7 + 6 unequal charges on the sphere S⁴ with the Coulomb repulsion 1/r

13 classical particles lie on the unit sphere in ℝ⁵: 7 of kind A with charge q = 1 and 6 of kind B with charge q = 6. A pair at chord distance r has the energy qq′ times 1/r. Enclose the lowest total energy E₀.

Bounds are rounded outwards (lower ones down, upper ones up). Unless stated otherwise, gaps come from the printed bounds, and shares of the gap are rounded so that they add up.

With t = x·y = 1 − r²/2, two unit charges have f(t) = 1/(2 − 2t)^(1/2). The zonal polynomials of S⁴ are P₁ = t, P₂ = (5t² − 1)/4, P₃ = (7t³ − 3t)/4, P₄ = (21t⁴ − 14t² + 1)/8, … By the addition theorem, Σ_ij z_i z_j P_k(t_ij) ≥ 0 for any weights z.

First take z = q. Then any h = Σ c_k P_k ≤ f with c₁, c₂, … ≥ 0 gives E₀ ≥ [1849c₀ − 223h(1)]/2, as Σq = 43 and Σq² = 223. That is the Delsarte–Yudin problem for M = 1849/223 ≈ 8.291 equal particles. If their low multipoles vanished, a particle's partners would have Σ t^j = M⟨t^j⟩ − 1, with the uniform average ⟨t^j⟩, that is −1, 0.6583, −1, … The best h of degree m touches f at the nodes t of their Gauss or Radau rule, with weights w, and proves 111.5 Σ w f. The table uses the unrounded t and w.
m | t (w) | f(t) | lower bound
1 | −0.137 (7.29) | 0.6631 | 539.0
2 | −1 (0.64), −0.054 (6.65) | 0.5000, 0.6887 | 546.44

A single h touches f at the same t for all pairs, whatever their charges. Instead give pairs of the kinds a and b their own h_ab = c_ab + Σ G_k[a, b] P_k ≤ f. If the matrices G_k are positive semidefinite, each multipole term T_k = ½ Σ_ij q_i q_j G_k[a_i, a_j] P_k(t_ij) is nonnegative, and E is a constant plus Σ_pairs qq′(f − h_ab) + Σ T_k. A certificate of degree 3, checked in interval arithmetic, is
h_AA = 0.76666 + 0.4924 P₁ + 0.3434 P₂ + 0.2264 P₃
h_AB = 0.75298 + 0.4022 P₁ + 0.1896 P₂ + 0.0404 P₃
h_BB = 0.7311 + 0.3286 P₁ + 0.1047 P₂ + 0.0073 P₃
The G_k pass an exact positivity test, with determinants 3.8×10⁻⁵, 5.8×10⁻⁶, 2.1×10⁻⁵. The constant is qq′c_ab for each pair, less ½q² Σ_k G_k[a, a] for each particle:
E₀ ≥ 21 × 0.76666 + 252 × 0.75298 + 540 × 0.7311 − 3.5 × 1.0622 − 108 × 0.4406 = 549.34232.

Semidefinite programs give the best certificates. The middle columns are the dual optimum's nearest shell with at least 0.05 partners, as t (partners), and are uncertified.
degree | A around A | A around B | B around B | lower bound | seconds
1 | 0.074 (6) | −0.048 (7) | −0.186 (5) | 540.0 | 0.09
2 | 0.314 (6) | 0.107 (5.72) | −0.158 (4.91) | 548.31 | 0.1
3 | 0.54 (2.05) | 0.136 (6.14) | −0.166 (4.81) | 549.364 | 0.2
4 | 0.516 (2.05) | 0.15 (5.96) | −0.166 (4.81) | 549.566 | 0.2
7 | 0.516 (2.05) | 0.151 (5.96) | −0.166 (4.81) | 549.566 | 0.3
14 | 0.516 (2.05) | 0.151 (5.96) | −0.166 (4.81) | 549.566 | 0.6

The best of 800 numerical descents has its nearest pairs in these ranges (up to four in a row).
pairs | t (partners) | energy of all such pairs
A around A | 0.56 (0.57), −0.16 to −0.22 (4), −0.29 (1.14), −0.36 (0.29) | 14.324
A around B | 0.27 to 0.15 (5.67), −0.64 (0.33), −1 (1) | 186.886
B around B | −0.17 to −0.24 (5) | 348.860
So 549.566 ≤ E₀ ≤ 550.070. Relative to the correlation energy (the 100.3 saved over random positions), the gap is 3.6% with a single h of degree 2, and with matrices 10% at degree 1, 1.8% at 2, 0.70% at 3, 0.50% at 4, 0.50% at 7 and 0.50% at 14.

From unrounded values, the last gap comes from f − h on AB pairs (46%), T₃ (17%), f − h on BB pairs (12%), T₄ (11%) and other terms, each no larger (14% in all). In the degree-14 certificate, the top eigenvectors of G₁, G₂, …, times the charges, weight a B 4.89, 3.21, 0.96, −0.66 times as much as an A, against the charge ratio 6.